The equation of state of the ionic t–V model on the chain of edge-sharing hexagons

Spinless fermions move on an infinite one-dimensional lattice with sites A, B, C and D in each cell. Each cell's bonds, with the far end's cell offset in brackets, are of three types:
  α (legs): A–B, B–A(1)
  β (legs): C–D, D–C(1)
  γ (rungs): A–C
Coordination numbers are 3 for A and C, and 2 for B and D.

  H = Σ_bonds [−t T_ij + V n_i n_j] + Σ_sites ε n_i,

with T_ij = c†_i c_j + h.c. and n_i = c†_i c_i. Here t = 1 and V = 4; ε = 0.5 on A and D; ε = −0.5 on B and C. Let e(n) be the ground-state energy per site at n fermions per site. What do bounds on it prove about the chemical potential, the charge gap at n = 1/4 and phase separation?

Bounds are rounded outwards (lower ones down, upper ones up), and the lines' intercepts down. Percentages come from the printed numbers.

Lower bounds come from Anderson's argument. In a symmetry-averaged state equivalent terms have equal means, so one cell of H − μ Σ n_i has the same mean as any cluster operator h with the same total coefficient for each type of term. That mean is at least the lowest level of h over all particle numbers. The coefficients are optimized on the sites A0 B0 C0 D0 A1 C1, and then on B0 D0 A1 B1 C1 D1 A2 B2 C2 D2 A3 B3 C3, in 3 s a point. Sites are named by position, so B1 is site B of cell 1. Upper bounds are from matrix-product states of bond dimension up to 56. The gap between the two is given relative to the energy that the upper bound gains over uncorrelated sites, filled at random so as to minimize just the on-site terms.

At n = 1/4, with sites numbered from 1 as listed, the coefficients on six sites, at μ = −1.32, round to
  h = −2(T_12 + T_25)/2 − 2(T_34 + T_46)/2 − (T_13 + T_56)/2 + 8(n_1 n_2 + n_2 n_5)/2 + 8(n_3 n_4 + n_4 n_6)/2 + 4(n_1 n_3 + n_5 n_6)/2 + 1.82(n_1 + n_5)/2 + 0.82 n_2 + 0.82(n_3 + n_6)/2 + 1.82 n_4.
With 0, 1, 2, … fermions the lowest levels are about 0.00, −0.826, −0.828, 0.43, 5.39, 14.94, 25.28. The proved minimum gives e ≥ [−0.8276 − 1.32]/4 = −0.5369. A separate certificate, not shown, has less rounded coefficients, and its own minimum over all particle numbers gives −0.5367.

The table's other lower bounds, including all those on 13 sites, come from separate certificates that are not shown. Unless stated otherwise, what follows uses the better lower bound in each row. Each certificate holds at every density, as a line of slope μ below e(n).
n | lower bound, 6 sites | lower bound, 13 sites | upper bound | uncorrelated sites | gap | the better bound's line
1/8 | −0.3263 | −0.3047 | −0.2974 | −0.0625 | 3.1% | −0.0555 − 1.994n
1/4 | −0.5367 | −0.4735 | −0.4573 | −0.1250 | 4.9% | −0.248 − 0.902n
3/8 | −0.6969 | −0.5124 | −0.4872 | −0.1875 | 8.4% | −0.6467 + 0.358n
1/2 | −0.5218 | −0.4272 | −0.4250 | −0.2500 | 1.3% | −2.1572 + 3.46n
5/8 | 0.4570 | 0.5142 | 0.5269 | 1.0625 | 2.4% | −4.8483 + 8.58n
3/4 | 1.6510 | 1.6533 | 1.6535 | 2.3750 | 0.028% | −6.8307 + 11.312n
7/8 | 3.2763 | 3.2895 | 3.2931 | 3.6875 | 0.91% | −8.4487 + 13.415n
Exactly, e(0) = 0 and e(1) = 5.

Since e is convex, its slopes on either side of n lie between those of any chords to a lower and a higher density. The best chords give:
  n = 1/8: μ ≥ (−0.3047 − 0)/0.125 ≥ −2.44 and μ ≤ (−0.4573 + 0.3047)/0.125 ≤ −1.22
  n = 1/4: μ ≥ (−0.4735 + 0.2974)/0.125 ≥ −1.41 and μ ≤ (−0.4872 + 0.4735)/0.125 ≤ −0.10
  n = 3/8: μ ≥ (−0.5124 + 0.4573)/0.125 ≥ −0.45 and μ ≤ (−0.4250 + 0.5124)/0.125 ≤ 0.70
  n = 1/2: μ ≥ (−0.4272 + 0.4872)/0.125 ≥ 0.48 and μ ≤ (0.5269 + 0.4272)/0.125 ≤ 7.64
  n = 5/8: μ ≥ (0.5142 + 0.4250)/0.125 ≥ 7.51 and μ ≤ (1.6535 − 0.5142)/0.125 ≤ 9.12
  n = 3/4: μ ≥ (1.6533 − 0.5269)/0.125 ≥ 9.01 and μ ≤ (3.2931 − 1.6533)/0.125 ≤ 13.12
  n = 7/8: μ ≥ (3.2895 − 1.6535)/0.125 ≥ 13.08 and μ ≤ (5 − 3.2895)/0.125 ≤ 13.69
The charge gap at n = 1/4, the jump of the slope, is at most −0.10 + 1.41 = 1.31. Chords cannot show that it is positive.

If two densities coexist, e is linear between them. That rules out these pairs, and any that enclose them:
  0 and 1/4: mixed with weights 1/2 and 1/2, they have energy at least −0.2368, but e(1/8) ≤ −0.2974;
  1/8 and 3/8: mixed with weights 1/2 and 1/2, they have energy at least −0.4086, but e(1/4) ≤ −0.4573;
  1/4 and 1/2: mixed with weights 1/2 and 1/2, they have energy at least −0.4504, but e(3/8) ≤ −0.4872;
  3/8 and 5/8: mixed with weights 1/2 and 1/2, they have energy at least 0.0009, but e(1/2) ≤ −0.4250;
  1/2 and 3/4: mixed with weights 1/2 and 1/2, they have energy at least 0.6130, but e(5/8) ≤ 0.5269;
  5/8 and 7/8: mixed with weights 1/2 and 1/2, they have energy at least 1.9018, but e(3/4) ≤ 1.6535;
  3/4 and 1: mixed with weights 1/2 and 1/2, they have energy at least 3.3266, but e(7/8) ≤ 3.2931.

At a given μ the density minimizes e − μn. A line a + sn and a trial value Φ of e − μn then require a + (s − μ)n ≤ Φ.
  At μ = 1 the state with n = 1/2 reaches −0.9250, so n ≥ (−0.9250 + 0.6467)/(0.358 − 1) ≥ 0.43 and n ≤ (−0.9250 + 2.1572)/(3.46 − 1) ≤ 0.51.
  At μ = 4 the state with n = 1/2 reaches −2.4250, so n ≥ (−2.4250 + 2.1572)/(3.46 − 4) ≥ 0.49 and n ≤ (−2.4250 + 4.8483)/(8.58 − 4) ≤ 0.53.
  At μ = 7.5 the state with n = 1/2 reaches −4.1750, so n ≥ (−4.1750 + 2.1572)/(3.46 − 7.5) ≥ 0.49 and n ≤ (−4.1750 + 4.8483)/(8.58 − 7.5) ≤ 0.63.
  At μ = 10.5 the state with n = 3/4 reaches −6.2215, so n ≥ (−6.2215 + 4.8483)/(8.58 − 10.5) ≥ 0.71 and n ≤ (−6.2215 + 6.8307)/(11.312 − 10.5) ≤ 0.76.